Extended Bose–Hubbard model on the body-centred cubic lattice at filling 1/2

Each site of the infinite body-centred cubic lattice holds any number of bosons, n = b†b. A site has 8 neighbours.
H = −Σ_⟨ij⟩ K_ij + Σ_⟨ij⟩ n_i n_j + Σ u_i, with K_ij = b_i†b_j + h.c. and u = 10n(n − 1).
Bound e, the lowest energy per site at mean density ⟨n⟩ = 1/2.

Bounds and percentage ranges are rounded outwards (lower ends down, upper ends up). Gaps and other percentages come from the printed numbers.

Anderson's bound writes H as a sum of overlapping cluster Hamiltonians h, each at least its lowest level. Single bonds need no chemical potential here. Each h conserves N = Σ n, so small N can be diagonalized (levels at or near the minimum are rounded down, to certified floors). For the tail of large N, h is bounded by a sum of one-site floors, since ±K_ij ≤ n_i + n_j, and n_i n_j ≥ 0.
A bond has h = −K₁₂ + n₁n₂ + (1/8)(u₁ + u₂). On |1, 1⟩, |2, 0⟩ (symmetrized) it is [1, −2; −2, 5/2]. For N = 0…2 the lowest levels are 0, −1.0001, −0.386. For whole n the floor is 1.25n² − 2.25n ≥ n − 2 on each end, so h ≥ N − 4, which is at least −1 from N = 3 on. So e ≥ 4 × (−1.0001) ≥ −4.001.

For the star of bonds around a site, let h be 0.55u − 0.32n at the centre, plus the mean of 0.45u − 0.37n − 4K + 4n n_centre over its 8 neighbours. For N = 0…8 the lowest levels are 0, −1.604, −2.095, −2.36, −2.4781, −2.4783, −2.372, −2.158, −1.819, and none is below −1.303 from there to N = 17. For whole n the floor is 5.5n² − 9.82n ≥ 1.7n − 6.02 on the centre and 0.5625n² − 1.10875n ≥ 1.7n − 3.3675 on each of 8 tips, so h ≥ 1.7N − 32.96, which is at least −2.36 from N = 18 on. The stars add up to H with u replaced by u − 0.69n, so e ≥ 0.345 − 2.4783 ≥ −2.134.

Trial states bound e from above. The best Gutzwiller product of one-site states that was found has probabilities P(0), P(1), … ≈ 0.529, 0.443, 0.028, <0.001, … with |⟨b⟩| = 0.65. From its unrounded amplitudes, on-site energy 0.5853, neighbours' interaction 1 and hopping −3.3521 give e ≤ −1.766. Products of clusters of 2 sites, holding 1/8 of the bonds, give −1.782. Those of 4 sites, holding 1/4 of the bonds, give −1.798.

In the table, a cluster's bonds first have equal weights within a class, each with its share of its ends. Then each u, n, K_ij and n_i n_j gets its own weight. The chemical potential is optimized for every entry. Sectors up to the listed N are certified one by one, on symmetric states, which hold the lowest level by Perron–Frobenius. Gaps from the reweighted bounds to −1.798 are relative to T = 3.35, the size of the hopping energy in the cluster product.
clusters | sites | N ≤ | states in the largest sector | e ≥ (equal) | e ≥ (reweighted) | gap | seconds
bonds | 2 | 24 | 13 | −4.001 | −4.001 | 66% | 0.08
4-rings | 4, 4 | 6 | 16 | −2.839 | −2.839 | 31% | 0.08
stars | 9 | 19 | 1665 | −2.140 | −2.134 | 10% | 1

Once averaged over the lattice's symmetries, a state has the same ⟨n⟩, ⟨u⟩ and ⟨K⟩ throughout each class, and reweighting exploits that. The optimum of the equally weighted stars has these uncertified averages:
part | averages | its best share of the class's u or K
α: 1 site of degree 8 | ⟨n⟩ = 0.53, ⟨u⟩ = 0.63 | 0.55
β: 8 sites of degree 1 | ⟨n⟩ = 0.47, ⟨u⟩ = 0.42 | 0.45
8 bonds α–β | ⟨K⟩ = 0.88 | 1.00
After reweighting, ⟨u⟩ = 0.52 on sites and ⟨K⟩ = 0.87 on bonds. Leaving the weights of n or of u unoptimized gives −2.134 or −2.136. With all weights free, also making equivalent sites agree on every P(n) up to n = 4 adds nothing visible. At the reweighted optimum (−2.134) the 9-site cluster has N = 4 and 5 with weights 0.50 and 0.50, and P(n) ≈ 0.526, 0.449, 0.025, <0.001, … on a site of degree 8, against 0.528, 0.444, 0.028, <0.001, … in the cluster product. Thus −2.134 ≤ e ≤ −1.798, and the Gutzwiller bound is too high by 0.95% to 11% of T.

With the hopping scaled by s, using reweighted stars:
s | e ≥ | Gutzwiller e ≤ | its largest |⟨b⟩|
1/4 | −0.073 | 0.001 | 0
1/2 | −0.480 | −0.208 | 0.59
3/4 | −1.280 | −0.954 | 0.63
5/4 | −3.024 | −2.624 | 0.66
3/2 | −3.939 | −3.513 | 0.67
2 | −5.816 | −5.350 | 0.68
As e is concave in s, the true hopping energy at s = 1 is at least (−5.816 + 1.798)/1 = −4.018 and at most (−1.798 + 0.48)/0.5 = −2.636.